Six impenetrable particles of unequal masses

Point particles of masses 3, 6, 6, 1, 1 and 6 keep that order in a hard box of length 1. H = −Σ(1/mᵢ)∂ᵢ², and ψ vanishes at every contact, so this is a billiard in a 6-simplex. Bound its ground energy E, in units of π².

Bounds are rounded outwards (lower ones down, upper ones up). Percentages come from the printed bounds.

Equal masses m are free fermions with E = 91/m, and adding mass lowers E, so 91/6 ≤ E ≤ 91.

Let s₀, …, s₆ be the gaps. Their product φ is positive, and its local energy Hφ/φ, whose minimum is a lower bound (Barta), is 2/(3s₀s₁) + 1/(3s₁s₂) + 1/(3s₂s₃) + 2/(s₃s₄) + 2/(s₄s₅) + 1/(3s₅s₆). Apply AM–GM with the weights (7, 3, 3, 8, 7, 4)/32. The resulting monomial is least at s = (7, 10, 6, 11, 15, 11, 4)/64, so π²E ≥ 8×32³/(4⁴·6⁶·7¹⁴·8⁸·10¹⁰·11²²·15¹⁵·18⁶·21⁷·24⁴)^(1/32), or E ≥ 21.41.

Dropping the kinetic energy of every (k + 1)-th particle turns it into a wall that may stand anywhere. A block between walls costs e/length², and by Hölder the blocks together cost at least (Σ∛e)³. Unequal blocks are triangles and tetrahedra, certified by finite elements. Their e and all cube roots are rounded down.

k | frozen particles | blocks' masses and e | cost
1 | 1, 3, 5 | (6) 1/6; (1) 1; (6) 1/6 | (0.550 + 1 + 0.550)³ ≥ 9.261
1 | 2, 4, 6 | (3) 1/3; (6) 1/6; (1) 1 | (0.693 + 0.550 + 1)³ ≥ 11.28
2 | 1, 4 | (6, 6) 5/6; (1, 6) 2.475 | (0.941 + 1.352)³ ≥ 12.05
2 | 2, 5 | (3) 1/3; (6, 1) 2.475; (6) 1/6 | (0.693 + 1.352 + 0.550)³ ≥ 17.47
2 | 3, 6 | (3, 6) 1.214; (1, 1) 5 | (1.066 + 1.709)³ ≥ 21.36
3 | 1, 5 | (6, 6, 1) 5.220; (6) 1/6 | (1.734 + 0.550)³ ≥ 11.91
3 | 2, 6 | (3) 1/3; (6, 1, 1) 8.718 | (0.693 + 2.058)³ ≥ 20.81
3 | 3 | (3, 6) 1.214; (1, 1, 6) 8.718 | (1.066 + 2.058)³ ≥ 30.48
3 | 4 | (3, 6, 6) 3.054; (1, 6) 2.475 | (1.450 + 1.352)³ ≥ 21.99

Each particle moves in k of its k + 1 rows, so E ≥ 9.261 + 11.28 ≥ 20.54, E ≥ (12.05 + 17.47 + 21.36)/2 ≥ 25.44 and E ≥ (11.91 + 20.81 + 30.48 + 21.99)/3 ≥ 28.39. From above, try Πsᵃ, with a power a for each gap.

gap | adjacent Σ1/m | a | Σ(1/m)/(2a − 1) | mean s
s₀ | 1/3 | 5/4 | 2/9 | 3.5/28 = 0.125
s₁ | 1/3 + 1/6 = 1/2 | 5/4 | 1/3 | 3.5/28 = 0.125
s₂ | 1/6 + 1/6 = 1/3 | 5/4 | 2/9 | 3.5/28 = 0.125
s₃ | 1/6 + 1 = 7/6 | 7/4 | 7/15 | 4.5/28 = 0.161
s₄ | 1 + 1 = 2 | 9/4 | 4/7 | 5.5/28 = 0.196
s₅ | 1 + 1/6 = 7/6 | 7/4 | 7/15 | 4.5/28 = 0.161
s₆ | 1/6 | 1 | 1/6 | 3/28 = 0.107

With Σ(2a + 1) = 28 and the fourth column's sum, Dirichlet's integral gives π²E ≤ 27×26×(1543/630)/4. A polynomial factor improves on it:

degree | terms | E ≤ | excess over 30.48 | time
0 | 1 | 43.56 | 43% | 5 ms
1 | 7 | 42.42 | 39% | 6 ms
2 | 28 | 39.34 | 29% | 7 ms
3 | 84 | 38.18 | 25% | 10 ms

So 30.48 ≤ E ≤ 38.18, where the lower bound is the cost of freezing particle 3, since each row is a bound by itself. The last trial state has the mean gaps (0.111, 0.126, 0.114, 0.173, 0.209, 0.173, 0.094).